Casimir bounds for a Heisenberg magnet on an infinite decorated chain of three sites per cell

Site i has spin sᵢ and spin vector Sᵢ (ħ = 1). H is the sum of h over all shifts of the site numbers by multiples of 3. Enclose the ground-state energy per cell, e₀, for
  (a) h = S₁·S₂ + 2S₁·S₅ + 2S₂·S₃ + S₂·S₄ + S₂·S₅ + 3S₃·S₆, with spin 1/2 on site 1; 3/2 on sites 2 and 3
  (b) h = 2S₁·S₂ + 3S₁·S₅ + 2S₂·S₃ + 2S₂·S₄ − S₂·S₅ − S₃·S₆, with spin 1/2 on sites 1 and 3; 3/2 on site 2
  (c) h = S₁·S₂ − S₁·S₅ + S₂·S₃ − S₂·S₄ + 2S₂·S₅ + S₃·S₆, with spin 1 on sites 1 and 2; 1/2 on site 3

Bounds are rounded outwards (lower ones down, upper ones up). Percentages come from the rounded numbers as printed.

(a) Giving each term its own lowest eigenvalue, e₀ ≥ −55/2. Larger blocks can do better, and the addition of angular momenta solves some of them. Translates of a term count as the same term.

If the spins of two groups of sites add up to p ≥ q, the scalar product of their spin vectors is at least −q(p + 1). Allowing stars (a site with some of its neighbours), write h as the sum of the left sides in
  S₁·S₅ ≥ −(1/2)·(5/2) = −5/4
  (1/2)S₄·(S₂ + S₅ + S₈) ≥ −(1/2)·(1/2)·(11/2) = −11/8
  (1/2)S₅·(S₁ + S₂ + S₄ + S₆ + S₇ + S₈) ≥ −(1/2)·(3/2)·7 = −21/4
  (3/2)S₆·(S₃ + S₅ + S₉) ≥ −(3/2)·(3/2)·(11/2) = −99/8
The shared terms add up: 1 + 1/2 + 1/2 = 2 for S₁·S₅; 1/2 + 1/2 = 1 for S₂·S₄, S₁·S₂; (1/2)·2 = 1 for S₂·S₅; 1/2 + 3/2 = 2 for S₂·S₃; (3/2)·2 = 3 for S₃·S₆. So e₀ ≥ −81/4 = −20.25.

Over all pairs of a group with total spin S, Σ Sᵢ·Sⱼ = [S(S+1) − Σ sᵢ(sᵢ+1)]/2. Allowing fully connected groups, write h as the sum of the left sides in
  (1/2)S₄·(S₂ + S₈) ≥ −(1/2)·(1/2)·4 = −1
  (1/2)S₅·(S₁ + S₆ + S₇) ≥ −(1/2)·(3/2)·(7/2) = −21/8
  (3/2)S₆·(S₃ + S₅ + S₉) ≥ −99/8
  S₁·S₂ + S₁·S₅ + S₂·S₅ ≥ (3/4 − 3/4 − 2·(15/4))/2 = −15/4
Here 1/2 + 1/2 = 1 for S₂·S₄; 1/2 + 1/2 + 1 = 2 for S₁·S₅; 1/2 + 3/2 = 2 for S₂·S₃; (3/2)·2 = 3 for S₃·S₆. So e₀ ≥ −79/4 = −19.75. Allowing bipartite blocks (two groups with every bond between them) gains nothing.

For an upper bound, take the state, repeated every six sites, with
  S₁ᶻ = 1/2, S₂ᶻ = S₆ᶻ = 3/2, S₃ᶻ = S₅ᶻ = −3/2, S₄ᶻ = −1/2
A bond between separate factors of the state gives ⟨Sᵢᶻ⟩⟨Sⱼᶻ⟩. Two cells give e₀ ≤ [(1/2)·(3/2) + 2·(1/2)·(−3/2) + 2·(3/2)·(−3/2) + (3/2)·(−1/2) + (3/2)·(−3/2) + 3·(−3/2)·(3/2) + (−1/2)·(−3/2) + 2·(−1/2)·(3/2) + 2·(−3/2)·(3/2) + (−3/2)·(1/2) + (−3/2)·(3/2) + 3·(3/2)·(−3/2)]/2 = −15.

Hence −19.75 ≤ e₀ ≤ −15, a gap of 32% of the trial energy's depth below the spectrum's mean (at 0).

(b) Term by term, e₀ ≥ −55/4.

Allowing stars, write h as the sum of the left sides in
  −S₂·S₅ ≥ −9/4
  −S₃·S₆ ≥ −1/4
  S₂·S₃ ≥ −5/4
  2S₄·(S₂ + S₅ + S₈) ≥ −2·(1/2)·(11/2) = −11/2
  S₅·(S₁ + S₆) ≥ −1·(5/2) = −5/2
Here 1 + 1 = 2 for S₂·S₃; 2 + 1 = 3 for S₁·S₅. So e₀ ≥ −47/4 = −11.75. Allowing fully connected groups gains nothing. Allowing bipartite blocks gains nothing.

For an upper bound, take the state, repeated every six sites, with
  S₅ + S₈ (spin 3) and S₄ coupled to spin 5/2 down, with scalar product −2 and ⟨S₄ᶻ⟩ = 5/14, ⟨S₅ᶻ⟩ = ⟨S₈ᶻ⟩ = −10/7
  S₁ᶻ = S₃ᶻ = S₆ᶻ = 1/2
In a group of sites at its largest spin p, Sᵢ acts as sᵢ/p times the group's spin, and an inner bond gives sᵢsⱼ. The moments follow from a rule: if spins p and q are coupled to total spin S with Sᶻ = S, the first has the mean z component [S(S+1) + p(p+1) − q(q+1)]/(2S + 2). Two cells give e₀ ≤ [2·(1/2)·(−10/7) + 3·(1/2)·(−10/7) + 2·(−10/7)·(1/2) + 2·(−10/7)·(5/14) − (−10/7)·(−10/7) − (1/2)·(1/2) + 2·(−1) + 3·(−1) + 2·(−10/7)·(1/2) + 2·(−10/7)·(1/2) − 9/4 − (1/2)·(1/2)]/2 = −3659/392 ≤ −9.3341.

Hence −11.75 ≤ e₀ ≤ −9.3341, a gap of 26% of the trial energy's depth below the spectrum's mean (at 0). A ring of 9 sites gives −10.979 (uncertified).

(c) Term by term, e₀ ≥ −39/4.

Allowing stars, write h as the sum of the left sides in
  −S₁·S₅ ≥ −1
  −S₂·S₄ ≥ −1
  S₅·(S₂ + S₄ + S₆ + S₈) ≥ −1·(9/2) = −9/2
  (1/2)S₆·(S₃ + S₉) ≥ −(1/2)·(1/2)·2 = −1/2
Here 1·2 = 2 for S₂·S₅; (1/2)·2 = 1 for S₃·S₆. So e₀ ≥ −7. Allowing fully connected groups gains nothing. Allowing bipartite blocks gains nothing.

For an upper bound, take the state, repeated every six sites, with
  S₁ᶻ = S₅ᶻ = −1, S₂ᶻ = S₄ᶻ = 1, S₃ᶻ = −1/2, S₆ᶻ = 1/2
Two cells give e₀ ≤ [−1 − (−1)·(−1) − 1/2 − 1 + 2·(−1) + (−1/2)·(1/2) − 1 − 1 + (−1)·(1/2) − (−1)·(−1) + 2·(−1) + (1/2)·(−1/2)]/2 = −23/4 = −5.75.

Hence −7 ≤ e₀ ≤ −5.75, a gap of 22% of the trial energy's depth below the spectrum's mean (at 0). A ring of 9 sites, which the trial state does not fit, gives −4.674.